A two-dimensional exciton near a dielectric interface in a magnetic field

At the distance d = 3 begins a medium with 1/9 times the permittivity, so v = 1/r + 0.8/√(r² + 36). In excitonic units the relative motion in the continuum plane has H = −½∇² + V, with V = −v + 0.005r² for equal masses and zero pseudomomentum in a field B = 0.2. Enclose E, the second level with angular momentum m = 0.

Bounds are rounded outwards (lower ones down, upper ones up), and coefficients so as to lower each tangent and raise the parabola; even an exact value may get a small safety margin. Gaps and percentages come from the printed numbers.

Near 0, v ≈ 1/r + 2/15, and far out v ≈ 1.8/r − 14.4/r³. Since V ≥ −1.8/r, the Coulomb level with one node, n = 3/2, gives E ≥ −1.8²/(2·1.5²) = −18/25. V is convex in 1/r, so it lies above its tangent at r = 2, −0.0539 − 1.106/r. Hence E ≥ −0.0539 − 1.106²/(2·1.5²) ≥ −0.3258. V is concave in r², so it lies below the parabola −0.4591 + 0.01144r² that touches at r = 4.5. Its frequency is ω = √0.02288, so E ≤ −0.4591 + 3ω ≤ −0.0053.

Some values, each from the unrounded v:
r | r·v | V | tangent | parabola
0.09 | 1.01 | −11.2 | −12.3 | −0.459
0.3 | 1.04 | −3.47 | −3.74 | −0.458
0.7 | 1.09 | −1.56 | −1.63 | −0.453
1 | 1.13 | −1.13 | −1.16 | −0.448
2 | 1.25 | −0.606 | −0.607 | −0.413
3 | 1.36 | −0.408 | −0.423 | −0.356
4 | 1.44 | −0.281 | −0.330 | −0.276
7 | 1.61 | 0.0154 | −0.212 | 0.101
10 | 1.69 | 0.331 | −0.165 | 0.685

Temple's E ≥ ⟨H⟩ − variance/(ρ − ⟨H⟩) needs a floor ρ under all but two levels of m = 0. The tangent at r = 3.9, with n = 5/2, gives 0.1495 − 1.723²/(2·2.5²) ≥ −0.088. That is used as ρ.

Lehmann's and Ritz's bounds from (1 + (α − 2)r)exp(−αr), with a geometric sequence of α chosen afresh in each row. The moments (uncertified) are Ritz's, and the variance is that of the mixture with the highest Temple bound. Gaps are relative to the last ⟨v⟩.
functions | first α | ratio | ⟨r⟩ | ⟨v⟩ | variance | lower | upper | gap/⟨v⟩ | seconds, given the α
2 | 0.88 | 1.2 | 2.99 | 0.665 | 8.8e-4 | −0.2851 | −0.2804 | 0.0071 | 0.02
3 | 1 | 1.2 | 2.93 | 0.663 | 2.1e-4 | −0.2828 | −0.2816 | 0.0018 | 0.03
4 | 0.7 | 1.2 | 2.92 | 0.666 | 1.0e-4 | −0.28224 | −0.28178 | 6.9e-4 | 0.03
6 | 0.6 | 1.2 | 2.92 | 0.664 | 7.7e-6 | −0.281937 | −0.281899 | 5.7e-5 | 0.04
9 | 0.7 | 1.2 | 2.92 | 0.664 | 2.4e-7 | −0.2819068 | −0.2819055 | 2.0e-6 | 0.05
13 | 0.5 | 1.2 | 2.92 | 0.664 | 2.1e-9 | −0.281905737 | −0.281905725 | 1.8e-8 | 0.07

So −0.281905737 ≤ E ≤ −0.281905725. Half of the variance comes from r < 5.2 with two functions, and from r < 13 with 13. Relative to ⟨v⟩, the earlier lower bounds fall short of the best upper one by 66% (Coulomb) and 6.6% (tangent).

Varying d:
d | tangent | parabola | lower | upper
1.05 | −0.483 | −0.0658 | −0.39896 | −0.39895
2.1 | −0.3711 | −0.0295 | −0.31917 | −0.31916
3 | −0.3258 | −0.0053 | −0.28191 | −0.28190
4.2 | −0.2918 | 0.0174 | −0.25226 | −0.25225
8.4 | −0.2469 | 0.0554 | −0.20972 | −0.20971